Six quantum particles joined as a network of 6 bonds: bounds from springs

Six distinguishable particles of mass 1, except that number 4 has mass 4, move in the two-dimensional continuum at zero total momentum. They are bonded along 15, 16, 24, 25, 34, 35, and H = Σpᵢ²/2mᵢ + Σ_bonds v(r), with ħ = 1. Bound the ground-state energy E for v = ln r and v = r⁴.

Bounds are rounded outwards (lower ones down, upper ones up), and the constants in their formulas in the safe direction. Percentages come from the printed numbers.

If the kinetic energy is at least Σap², with each p conjugate to its bond, then E is at least the sum of the lowest levels e(a) of ap² + v. The naive split divides each particle's 1/2m equally among its bonds. Any springs kr²/2 on the bonds give a split that wastes nothing: if their ground state has ⟨r²⟩ = D on a bond, then a = kD²/2 and p = Σₗ⟨rₗ·r⟩pₗ/⟨r²⟩ (optimized Hall–Post). In the tables D, a and e are rounded down in turn, and sums count each bond of a row. For k = 1 the normal modes' z = ω² solve (z − 2)(2z⁴ − 17z³ + 45z² − 41z + 9) = 0, and are 0.317, 1.28, 2, 2.53, 4.37, so Σω = ΣD ≈ 6.79.
bonds | naive a | D | a
15 | 1/4 + 1/6 = 5/12 | 1.25216 | 0.78395
16 | 1/4 + 1/2 = 3/4 | 1.35468 | 0.91757
24, 34 | 1/4 + 1/16 = 5/16 | 0.93446 | 0.43660
25, 35 | 1/4 + 1/6 = 5/12 | 1.15766 | 0.67008

For v = ln r, scaling gives e(a) ≥ 0.526508 + (ln a)/2. The best springs obey k ∝ 1/D, solved by iteration (0.05 s) and rounded.
bond | naive e | e at k = 1 | tuned k | D | a | e
15 | 0.0887 | 0.4048 | 0.6 | 1.6077 | 0.7754 | 0.3993
16 | 0.3826 | 0.4834 | 0.51 | 1.8873 | 0.9082 | 0.4783
24 (×2) | −0.0551 | 0.1121 | 1 | 0.9662 | 0.4667 | 0.1454
25 (×2) | 0.0887 | 0.3263 | 0.73 | 1.3221 | 0.6380 | 0.3017
Summing over bonds gives E ≥ 0.5385 (naive), 1.7650 (k = 1) and 1.7718 (tuned k). Parabolas α + 1.07 kr²/2 that touch v lie above it, so envelope theory gives Σα + Σω ≤ −2.2961 + 5.7901 × √1.07, and E ≤ 3.6933. A Gaussian with variances sD has ⟨H⟩ ≤ 1.4476/s + 3 ln s + 1.1478, so E ≤ 1.9617 at s = 0.483. Write it as exp(−ρ²/4s). Any function of this hyperradius ρ sees at most −0.57904∇² + 6 ln ρ − 5.4499 in 10 dimensions, the operator that reproduces those terms, so E ≤ 1.9134. A sum of 50 Gaussians reaches 1.8195 (12 s).
Thus 1.7718 ≤ E ≤ 1.8195. Relative to ⟨T⟩ = 3, the three splits fall short by 43%, 1.8% and 1.6%, and the envelope misses by 62%. Tuning the springs closes 12% of the gap left at k = 1.

For v = r⁴, scaling gives e(a) ≥ 2.34482 a^(2/3). The best springs obey k ∝ D, solved by iteration (0.04 s) and rounded.
bond | naive e | e at k = 1 | tuned k | D | a | e
15 | 1.308 | 1.9935 | 0.95 | 1.28608 | 0.78565 | 1.9964
16 | 1.935 | 2.2141 | 1 | 1.35670 | 0.92031 | 2.2185
24 (×2) | 1.079 | 1.3494 | 0.77 | 1.04452 | 0.42004 | 1.3151
25 (×2) | 1.308 | 1.7955 | 0.91 | 1.22974 | 0.68807 | 1.8275
Summing over bonds gives E ≥ 8.017 (naive), 10.4974 (k = 1) and 10.5001 (tuned k). Parabolas α + 3.08 kr²/2 that touch v lie below it, so envelope theory gives Σα + Σω ≥ −2.814 + 6.425 × √3.08, and E ≥ 8.461. A Gaussian with variances sD has ⟨H⟩ ≤ 1.6064/s + 69.611 s², so E ≤ 10.664 at s = 0.226. Functions of its hyperradius see at most −0.64256∇² + 0.58010 ρ⁴ in 10 dimensions, so E ≤ 10.606. A sum of 50 Gaussians reaches 10.529 (4.0 s).
Thus 10.5001 ≤ E ≤ 10.529. Relative to the best upper bound, the three splits fall short by 24%, 0.30% and 0.27%, and the envelope misses by 20%. Tuning the springs closes 9% of the gap left at k = 1.